24 strictly correlated electrons in a super-Gaussian cloud

In continuous three-dimensional space, 24 electrons have a density ρ ∝ exp(−r³). Pairs at distance d repel with w = exp(−d/2)/d. V is the least mean repulsion of any plan, a joint distribution of the 24 positions with density ρ.

Bounds on V are rounded outwards (lower ones down, upper ones up), and percentages come from the printed numbers unless stated otherwise.

A first bound uses only ∫r²ρ ≈ 24·0.9027 ≈ 21.66. As Σ_{i<j} d² = 24Σ|r_i|² − |Σr_i|², the mean d² of the 276 pairs is at most (2/23)·21.66 ≈ 1.883, and since w is falling and convex in d², V is at least 276 times w at that d²: V ≥ 101.

Upper bounds. The mean number N(r) within r is 1, 2, … at r = 0.349, 0.443, 0.511, 0.567, 0.616, 0.660, 0.701, 0.740, 0.778, 0.814, 0.850, 0.885, 0.921, 0.957, 0.994, 1.03, 1.07, 1.12, 1.16, 1.21, 1.28, 1.35, 1.47. Cut ρ into 2400 thin shells of equal weight, deal them into 100 equally likely configurations, optimize each one's angles and rotate it at random. Placing electrons at N(r) = t, 1 + t, 2 + t, … for 0 < t < 1 gives V ≤ 141.427, the zigzag t, 2 − t, 2 + t, 4 − t, 4 + t, … gives 141.329, and annealing the deal gives 141.236 (45 s).

Lower bounds. Suppose w ≥ g = u(r) + u(r′) + Σ_{l≤L} K_l(r, r′) P_l(cos θ) at all radii and mutual angles θ, where each kernel K_l is positive semidefinite. Summed over all pairs and self-pairs, its term is a sum of squared multipole moments, which average at least those of ρ (zero for l > 0). So V ≥ 23∫ρu + ½∬ρρK₀ − ½Σ∫ρK_l(r, r). A semidefinite program finds g in 22 radial splines, and interval arithmetic checks it everywhere, lowering it slightly where needed. Gaps to the best plan are relative to its repulsion:
L | unknowns | V ≥ | gap | time | g at r = r′ = 0.88
0 | 253 | 74.239 | 47% | 6 s | 0.236
1 | 506 | 120.116 | 15% | 12 s | 0.431 + 0.331 cos θ
2 | 759 | 132.192 | 6.4% | 14 s | 0.502 + 0.437 cos θ + 0.171 P₂
3 | 1012 | 138.430 | 2.0% | 16 s | 0.554 + 0.536 cos θ + 0.291 P₂ + 0.124 P₃
4 | 1265 | 140.319 | 0.65% | 17 s | 0.580 + 0.585 cos θ + 0.361 P₂ + 0.181 P₃ + 0.061 P₄
6 | 1771 | 141.040 | 0.14% | 20 s | 0.604 + 0.636 cos θ + 0.432 P₂ + 0.251 P₃ + 0.123 P₄ + 0.046 P₅ + 0.010 P₆
8 | 2277 | 141.044 | 0.14% | 37 s | 0.604 + 0.635 cos θ + 0.431 P₂ + 0.250 P₃ + 0.122 P₄ + 0.046 P₅ + 0.010 P₆
Terms of g under 0.0005 in size are left out.

So 141.044 ≤ V ≤ 141.236. What follows is uncertified. In the best plan, multipole fluctuations account for 3% of the unrounded gap (l = 1), 4% (l = 2), 5% (l = 3), 7% (l = 4), 5% (l = 5) and 5% (l = 6). The rest is any other l, w − g on the plan's pairs, and discretization.

The bound's derivative approximates the Kantorovich potential v = δV/δρ; a trap −v would balance the repulsion. The last three columns are averages over the best plan, for an electron at r and for the count within r:
r | N(r) | ρ | v − v(1.7) | outward force | distance to nearest neighbour | count's variance
0.2 | 0.19 | 5.7 | 13.5 | 4.1 | 0.60 | 0.2
0.29 | 0.58 | 5.6 | 13.1 | 6.1 | 0.60 | 0.2
0.52 | 3.15 | 5.0 | 11.2 | 9.8 | 0.62 | 1.2
0.65 | 5.76 | 4.4 | 9.86 | 11 | 0.64 | 1.0
0.75 | 8.26 | 3.8 | 8.71 | 12 | 0.63 | 2.5
0.84 | 10.73 | 3.2 | 7.65 | 12 | 0.66 | 2.6
0.93 | 13.26 | 2.6 | 6.60 | 12 | 0.69 | 1.4
1 | 15.17 | 2.1 | 5.80 | 11 | 0.71 | 2.6
1.1 | 17.66 | 1.5 | 4.72 | 10 | 0.75 | 1.2
1.3 | 21.33 | 0.64 | 2.80 | 8.7 | 0.79 | 0.8
1.5 | 23.18 | 0.20 | 1.25 | 7.0 | 0.93 | 0.5
1.7 | 23.82 | 0.042 | 0 | 5.6 | 1.1 | 0.1

How closely the rounded series for g follow w at r = r′ = 0.88 (rounded and not yet lowered, they can slightly exceed it):
θ | w | L = 1 | L = 2 | L = 4 | L = 8
15° | 3.881 | 0.751 | 1.078 | 1.657 | 1.919
30° | 1.748 | 0.718 | 0.987 | 1.372 | 1.493
45° | 1.060 | 0.665 | 0.854 | 1.027 | 1.048
60° | 0.732 | 0.597 | 0.699 | 0.731 | 0.730
75° | 0.546 | 0.517 | 0.547 | 0.534 | 0.544
90° | 0.431 | 0.431 | 0.417 | 0.422 | 0.431
105° | 0.356 | 0.345 | 0.321 | 0.356 | 0.356
120° | 0.306 | 0.266 | 0.262 | 0.304 | 0.306
150° | 0.251 | 0.144 | 0.230 | 0.242 | 0.252
180° | 0.236 | 0.100 | 0.236 | 0.236 | 0.236

Each program's dual is a relaxed pair distribution. In any plan 24 + 2⟨Σ_{i<j} P_l(cos θ)⟩ is a mean square, but these distributions need to keep it nonnegative only for l ≤ L:
l | L = 1 | L = 2 | L = 4 | L = 8 | plan
1 | 0.2 | 0.03 | 0.2 | 0.2 | 0.2
2 | −247 | 1.4 | 0.2 | 0.3 | 0.3
3 | 58 | −254 | 2.0 | 0.5 | 0.9
4 | 222 | 207 | 8 | 10 | 8
5 | −18 | 18 | −106 | 5 | 8
6 | −133 | 187 | 157 | 1.9 | 4